Bazley's projection for a perturbed oscillator in three dimensions

(a) A particle in three dimensions has H = −∇² + V with V = V₀ + P, V₀ = r² and P = 2r⁴/(r² + 4) (ħ²/2m = 1). E₀ is its lowest energy with angular momentum ℓ = 1. Bound E₀ from below using only matrix elements of 1/P.
(b) As in (a), with ℓ = 2.

Bounds are rounded outwards (lower ones down, upper ones up). Gaps and percentages come from the rounded numbers as printed.

(a) Writing ψ = rYf(r), with Y a spherical harmonic, makes f a radial function in 5 dimensions, with ∇²f = f″ + 4f′/r and weight r⁴.

With V₀ alone the levels are eₙ = 4n + 5, so E₀ ≥ 5. As P > 0, Cauchy–Schwarz gives P ≥ Σ|φᵢ⟩(M⁻¹)ᵢⱼ⟨φⱼ| over the first few eigenfunctions, with Mᵢⱼ = (φᵢ, φⱼ/P). This leaves all other levels unmoved. Here 1/P = 1/(2r²) + 2/r⁴. In units of ‖φ₀‖², integrals are averages over e^(−r²), with ⟨rⁿ⁺²⟩/⟨rⁿ⟩ = (n + 5)/2.

Start with φ₀ = e^(−r²/2):
  M₀₀ = ⟨2/r⁴ + 1/(2r²)⟩ = 8/3 + 1/3 = 3
The lowest level moves to 5 + 1/3 = 16/3, which is under e₁ = 9 and so bounds E₀.

Add φ₁ = (1 − 2r²/5)e^(−r²/2), of energy 9 and squared norm 2/5:
  M₀₁ = ⟨2/r⁴ − 3/(10r²) − 1/5⟩ = 8/3 − 1/5 − 1/5 = 34/15
  M₁₁ = ⟨2/r⁴ − 11/(10r²) − 2/25 + 2r²/25⟩ = 8/3 − 11/15 − 2/25 + 1/5 = 154/75
On this span the operator is diag(e) + M⁻¹diag(‖φ‖²) = [[806/115, −102/115], [−51/23, 234/23]]. Its characteristic equation 115E² − 1976E + 7974 = 0 has no root below 6.476, which is under e₂ = 13 and so bounds E₀.

Add φ₂ = (1 − 4r²/5 + 4r⁴/35)e^(−r²/2), of energy 13 and squared norm 8/35:
  M₀₂ = ⟨2/r⁴ − 11/(10r²) − 6/35 + 2r²/35⟩ = 8/3 − 11/15 − 6/35 + 1/7 = 40/21
  M₁₂ = ⟨2/r⁴ − 19/(10r²) + 47/175 + 22r²/175 − 4r⁴/175⟩ = 8/3 − 19/15 + 47/175 + 11/35 − 1/5 = 312/175
  M₂₂ = ⟨2/r⁴ − 27/(10r²) + 164/175 + 12r²/175 − 16r⁴/245 + 8r⁶/1225⟩ = 8/3 − 9/5 + 164/175 + 6/35 − 4/7 + 9/35 = 872/525
On this span the operator is diag(e) + M⁻¹diag(‖φ‖²) = [[13230/1847, −2542/1847, 512/1847], [−6355/1847, 25958/1847, −4060/1847], [2240/1847, −7105/1847, 28036/1847]]. Its characteristic equation 1847E³ − 67224E² + 755794E − 2582560 = 0 has no root below 6.525, which is under e₃ = 17 and so bounds E₀.

Upper bound. Take f = (4 + r²)φ with φ = e^(−7r²/8), where the prefactor cancels the denominator of P. Averaging over the normalized φ², ⟨rⁿ⁺²⟩/⟨rⁿ⟩ = 2(n + 5)/7, so ⟨r²⟩ = 10/7, ⟨r⁴⟩ = 20/7 and ⟨r⁶⟩ = 360/49. Then
  norm = ⟨r⁴ + 8r² + 16⟩ = 20/7 + 80/7 + 16 = 212/7
  kinetic = ⟨49r⁶/16 + 35r⁴/2 + 25r²⟩ = 45/2 + 50 + 250/7 = 1515/14
  potential = ⟨3r⁶ + 16r⁴ + 16r²⟩ = 1080/49 + 320/7 + 160/7 = 4440/49
and E₀ ≤ (1515/14 + 4440/49)/(212/7) = 19485/2968 < 6.5651.

So 6.5250 ≤ E₀ ≤ 6.5651, a gap of 2.6% of the shift that P causes (1.56). Numerically (uncertified) E₀ ≈ 6.56299. On the same scale the lower bounds 5.0000, 5.3333, 6.4760 and 6.5250 miss it by 100%, 79%, 5.6% and 2.4%, and the upper by 0.14%.

(b) Writing ψ = r²Yf(r), with Y a spherical harmonic, makes f a radial function in 7 dimensions, with ∇²f = f″ + 6f′/r and weight r⁶.

With V₀ alone the levels are eₙ = 4n + 7, so E₀ ≥ 7. Here 1/P = 1/(2r²) + 2/r⁴. In units of ‖φ₀‖², integrals are averages over e^(−r²), with ⟨rⁿ⁺²⟩/⟨rⁿ⟩ = (n + 7)/2.

Start with φ₀ = e^(−r²/2):
  M₀₀ = ⟨2/r⁴ + 1/(2r²)⟩ = 8/15 + 1/5 = 11/15
The lowest level moves to 7 + 15/11 = 92/11, which is under e₁ = 11 and so bounds E₀.

Add φ₁ = (1 − 2r²/7)e^(−r²/2), of energy 11 and squared norm 2/7:
  M₀₁ = ⟨2/r⁴ − 1/(14r²) − 1/7⟩ = 8/15 − 1/35 − 1/7 = 38/105
  M₁₁ = ⟨2/r⁴ − 9/(14r²) − 6/49 + 2r²/49⟩ = 8/15 − 9/35 − 6/49 + 1/7 = 218/735
On this span the operator is diag(e) + M⁻¹diag(‖φ‖²) = [[1658/159, −190/159], [−665/159, 2134/159]]. Its characteristic equation 159E² − 3792E + 21458 = 0 has no root below 9.23, which is under e₂ = 15 and so bounds E₀.

Add φ₂ = (1 − 4r²/7 + 4r⁴/63)e^(−r²/2), of energy 15 and squared norm 8/63:
  M₀₂ = ⟨2/r⁴ − 9/(14r²) − 10/63 + 2r²/63⟩ = 8/15 − 9/35 − 10/63 + 1/9 = 8/35
  M₁₂ = ⟨2/r⁴ − 17/(14r²) + 11/441 + 34r²/441 − 4r⁴/441⟩ = 8/15 − 17/35 + 11/441 + 17/63 − 1/7 = 88/441
  M₂₂ = ⟨2/r⁴ − 25/(14r²) + 148/441 + 4r²/49 − 16r⁴/567 + 8r⁶/3969⟩ = 8/15 − 5/7 + 148/441 + 2/7 − 4/9 + 11/63 = 376/2205
On this span the operator is diag(e) + M⁻¹diag(‖φ‖²) = [[29414/2801, −4194/2801, 512/2801], [−14679/2801, 49774/2801, −7364/2801], [4032/2801, −16569/2801, 52032/2801]]. Its characteristic equation 2801E³ − 131220E² + 1927426E − 8862504 = 0 has no root below 9.464, which is under e₃ = 19 and so bounds E₀.

Upper bound. Take f = (4 + r²)φ with φ = e^(−9r²/10), where the prefactor cancels the denominator of P. Averaging over the normalized φ², ⟨rⁿ⁺²⟩/⟨rⁿ⟩ = 5(n + 7)/18, so ⟨r²⟩ = 35/18, ⟨r⁴⟩ = 175/36 and ⟨r⁶⟩ = 9625/648. Then
  norm = ⟨r⁴ + 8r² + 16⟩ = 175/36 + 140/9 + 16 = 437/12
  kinetic = ⟨81r⁶/25 + 468r⁴/25 + 676r²/25⟩ = 385/8 + 91 + 2366/45 = 69013/360
  potential = ⟨3r⁶ + 16r⁴ + 16r²⟩ = 9625/216 + 700/9 + 280/9 = 33145/216
and E₀ ≤ (69013/360 + 33145/216)/(437/12) < 9.47786.

So 9.46400 ≤ E₀ ≤ 9.47786, a gap of 0.56% of the shift that P causes (2.48). Numerically (uncertified) E₀ ≈ 9.477420. On the same scale the lower bounds 7.00000, 8.36363, 9.23000 and 9.46400 miss it by 100%, 45%, 10% and 0.54%, and the upper by 0.018%.